22 free fermions in a polyomino of 13 squares

· A · · ·
B C D E F
G H I J ·
K L M · ·

A to M are unit squares. Spinless fermions fill the lowest 22 levels λₙ of the continuum −∇² in their union, which has hard walls. Bound each level and the total energy. Which particle numbers close a shell?

Bounds, including those on the gaps between levels, are rounded outwards (lower ones down, upper ones up). Gaps and percentages come from the printed bounds.

With area 13, the Li–Yau bound on the sum is 2π×22²/13 ≥ 233.9. Cutting the region into rectangles, and freeing each side that isn't entirely wall, lowers every level. A rectangle's levels are π² times the sum of (half-waves/length)² along x and y:

piece | size | hard on | levels/π²
A | 1×1 | left, right, top | 1 + (1/2)² = 5/4; too high: 1 + (3/2)² = 13/4
BCDGHIKLM | 3×3 | left, bottom | (1/6)² + (1/6)² = 1/18; (1/6)² + (1/2)² = 5/18; (1/2)² + (1/6)² = 5/18; (1/2)² + (1/2)² = 1/2; (1/6)² + (5/6)² = 13/18; (5/6)² + (1/6)² = 13/18; (1/2)² + (5/6)² = 17/18; (5/6)² + (1/2)² = 17/18; (1/6)² + (7/6)² = 25/18; (5/6)² + (5/6)² = 25/18; (7/6)² + (1/6)² = 25/18; (1/2)² + (7/6)² = 29/18; (7/6)² + (1/2)² = 29/18; (5/6)² + (7/6)² = 37/18; (7/6)² + (5/6)² = 37/18; too high: (1/6)² + (3/2)² = 41/18
EJ | 1×2 | bottom, top | 0 + (1/2)² = 1/4; 0 + 1 = 1; 1 + (1/2)² = 5/4; 1 + 1 = 2; 0 + (3/2)² = 9/4; too high: 1 + (3/2)² = 13/4
F | 1×1 | right, bottom, top | (1/2)² + 1 = 5/4; too high: (3/2)² + 1 = 13/4

Hard partitions raise every level:

piece | size | levels/π²
A, F | 1×1 | 1 + 1 = 2; too high: 1 + 2² = 5
BCDGHIKLM | 3×3 | (1/3)² + (1/3)² = 2/9; (1/3)² + (2/3)² = 5/9; (2/3)² + (1/3)² = 5/9; (2/3)² + (2/3)² = 8/9; (1/3)² + 1 = 10/9; 1 + (1/3)² = 10/9; (2/3)² + 1 = 13/9; 1 + (2/3)² = 13/9; (1/3)² + (4/3)² = 17/9; (4/3)² + (1/3)² = 17/9; 1 + 1 = 2; (2/3)² + (4/3)² = 20/9; (4/3)² + (2/3)² = 20/9; 1 + (4/3)² = 25/9; (4/3)² + 1 = 25/9; (1/3)² + (5/3)² = 26/9; (5/3)² + (1/3)² = 26/9; (2/3)² + (5/3)² = 29/9; (5/3)² + (2/3)² = 29/9; too high: (4/3)² + (4/3)² = 32/9
EJ | 1×2 | 1 + (1/2)² = 5/4; 1 + 1 = 2; too high: 1 + (3/2)² = 13/4

Crouzeix–Raviart levels μₙ on triangles of diameter at most h give 1/λₙ ≤ 1/μₙ + (0.1893h)² (Liu). This proves λ₂₄ ≥ 30.5, which lets the Lehmann–Goerisch method turn 23 piecewise polynomial Ritz functions into lower bounds. Level by level, there are four lower bounds and two upper ones:

n | ≥ cut | ≥ enclosing 5×4 box | ≥ Liu | ≥ Lehmann | ≤ Ritz | ≤ partitioned
1 | 0.54 | 1.01 | 1.86 | 1.86900 | 1.86901 | 2.20
2 | 2.46 | 2.19 | 3.99 | 4.01210 | 4.01212 | 5.49
3 | 2.74 | 2.86 | 5.02 | 5.05562 | 5.05564 | 5.49
4 | 2.74 | 4.04 | 6.47 | 6.50674 | 6.50675 | 8.78
5 | 4.93 | 4.16 | 8.57 | 8.61756 | 8.61758 | 10.97
6 | 7.12 | 5.94 | 9.41 | 9.48683 | 9.48686 | 10.97
7 | 7.12 | 6.02 | 10.23 | 10.30910 | 10.30913 | 12.34
8 | 9.32 | 6.93 | 11.82 | 11.89399 | 11.89401 | 14.26
9 | 9.32 | 7.13 | 12.79 | 12.87746 | 12.87748 | 14.26
10 | 9.86 | 8.78 | 13.85 | 13.94158 | 13.94160 | 18.65
11 | 12.33 | 9.10 | 14.69 | 14.79193 | 14.79196 | 18.65
12 | 12.33 | 10.26 | 15.98 | 16.08945 | 16.08948 | 19.74
13 | 12.33 | 10.48 | 17.20 | 17.34789 | 17.34793 | 19.74
14 | 13.70 | 11.44 | 18.60 | 18.76393 | 18.76396 | 19.74
15 | 13.70 | 11.86 | 19.60 | 19.73920 | 19.73921 | 19.74
16 | 13.70 | 12.33 | 20.23 | 20.43180 | 20.43190 | 21.94
17 | 15.90 | 13.42 | 21.13 | 21.33558 | 21.33564 | 21.94
18 | 15.90 | 14.82 | 23.60 | 23.88520 | 23.88536 | 27.42
19 | 19.73 | 15.42 | 24.28 | 24.54676 | 24.54704 | 27.42
20 | 20.28 | 15.81 | 24.60 | 24.84543 | 24.84578 | 28.52
21 | 20.28 | 16.18 | 25.78 | 26.10977 | 26.11005 | 28.52
22 | 22.20 | 16.67 | 27.56 | 27.88047 | 27.88168 | 31.81

Below, bracketing sums the cut and partitioned columns, and the finer Liu row and the last row sum theirs. The other rows are separate runs. Rows with a polynomial degree use Lehmann–Goerisch and Ritz, on meshes that are plain or graded towards the re-entrant corners. Liu's totals are compared with the last upper bound.

method | size | total ≥ | total ≤ | gap/upper | time
bracketing | 4 and 4 pieces | 248 | 389 | 36% | –
Liu, h = 0.35 | 588 edges | 301.1 | – | 12% | 80 ms
Liu, h = 0.088 | 9840 edges | 337.2 | – | 0.92% | 1.7 s
degree 2 | 173 functions | no bound, as Ritz value 23 is 30.84 | 354.0 | – | 10 ms
degree 3 | 415 functions | 336.4 | 341.2 | 1.4% | 40 ms
degree 3, graded | 823 functions | 338.4 | 340.8 | 0.70% | 70 ms
degree 5, graded | 3531 functions | 340.3373 | 340.3402 | 0.00085% | 0.3 s

With λ₂₃ ≥ 28.89019, the lower bounds' mean spacing is 1.23. The widest proved gaps follow 17 particles (at least 2.54, or 2.1 spacings), one particle (at least 2.14, or 1.7 spacings) and four particles (at least 2.11, or 1.7 spacings). Even the narrowest, after 19 particles, is at least 0.29, so all 22 levels are simple.